Partition function of an Ising antiferromagnet on the complete bipartite graph K(3,6)

Spins σ = ±1 on sites a to i have H = −ΣJσσ′ over 18 bonds.
J = −1: ad, ae, af, ag, ah, ai, bd, be, bf, bg, bh, bi, cd, ce, cf, cg, ch, ci
Bound ln Z at kT = 2.

Bounds are rounded outwards (lower ones down, upper ones up), and the gaps between them come from the printed numbers.

As a trial state, keep only the tree af, ai, be, bf, bh, cd, cf, cg. Correlations multiply along it, with t = tanh(1/2) = 0.4621, so the other bonds' J⟨σσ⟩ are: ad via fc, t³; ae via fb, t³; ag via fc, t³; ah via fb, t³; bd via fc, t³; bg via fc, t³; bi via fa, t³; ce via fb, t³; ch via fb, t³; ci via fa, t³. Gibbs–Bogoliubov adds (10t³)/T to 9 ln 2 + 8 ln cosh(1/2), so ln Z ≥ 7.692. Retuning the tree's correlations gives 9.939, with bf moving most, to −0.999.

If a random tree contains each bond with probability ρ, then H is the mean of tree models with couplings J/ρ, and convexity bounds ln Z from above. With the three trees
ah, bd, bg, bh, cd, ce, cf, ci
ad, ae, be, bf, bi, cg, ch, ci
ad, af, ag, ai, be, bf, bh, cd
equally likely, ln Z ≤ 9 ln 2 + 4 ln cosh(3/4) + 4 ln cosh(3/2) ≤ 10.694. Over all 8,748 spanning trees, ρ is the effective resistance: 4/9 on every bond. That gives 10.495.

Any n sites can hold Σρ ≤ n − 1, and within that limit the best ρ evens out |J|/ρ. The densest part is the whole graph, with Σ|J| = 18 for eight tree bonds. So ln Z ≤ 9 ln 2 + 8 ln cosh(9/8) ≤ 10.495, whatever the signs.

Splitting Z by the relative signs of some spins merges them into one, which feels the sum of their fields. Each line bounds one branch's ln Z with its own best ρ, after any constant ΣJσσ′/T among the merged spins.
a = b: field −2d − 2e − 2f − 2g − 2h − 2i; 8 ln 2 + 7 ln cosh(9/7) ≤ 10.2087
a = −b: field 0; 8 ln 2 + 6 ln cosh(1/2) ≤ 6.2659
a = b = c: field −3d − 3e − 3f − 3g − 3h − 3i; 7 ln 2 + 6 ln cosh(3/2) ≤ 9.985
a = b = −c: field −d − e − f − g − h − i; 7 ln 2 + 6 ln cosh(1/2) ≤ 5.573
a = −b = c: field −d − e − f − g − h − i; 7 ln 2 + 6 ln cosh(1/2) ≤ 5.573
a = −b = −c: field d + e + f + g + h + i; 7 ln 2 + 6 ln cosh(1/2) ≤ 5.573
The table sums Z over the branches, giving each its own retuned tree for the lower bound. The spins are picked greedily for the upper bound, in an untimed search. Gaps are relative to ln Z − 9 ln 2, which by enumeration is 3.782.
spins merged | ln Z ≥ | ln Z ≤ | gap | time
ab | 10.012 | 10.228 | 5.7% | 0.03 s
abc | 10.020 | 10.021 | 0.026% | <0.01 s

Of 45 rings of 4 bonds, none is frustrated. Enumeration gives the levels −18 (×2), −12 (×12), −6 (×36), −4 (×36), … and ln Z = 10.020. Bethe's choice ρ = 1 gives 8.400, which the bounds already show to be too low. At other temperatures, without branching, ln Z is bounded as follows.
T | tree ≥ | exact | reweighted ≤
8 | 6.30 | 6.39 | 6.56
4 | 6.57 | 6.97 | 7.45
1 | 18.70 | 18.71 | 18.79
1/2 | 36.69 | 36.69 | 36.70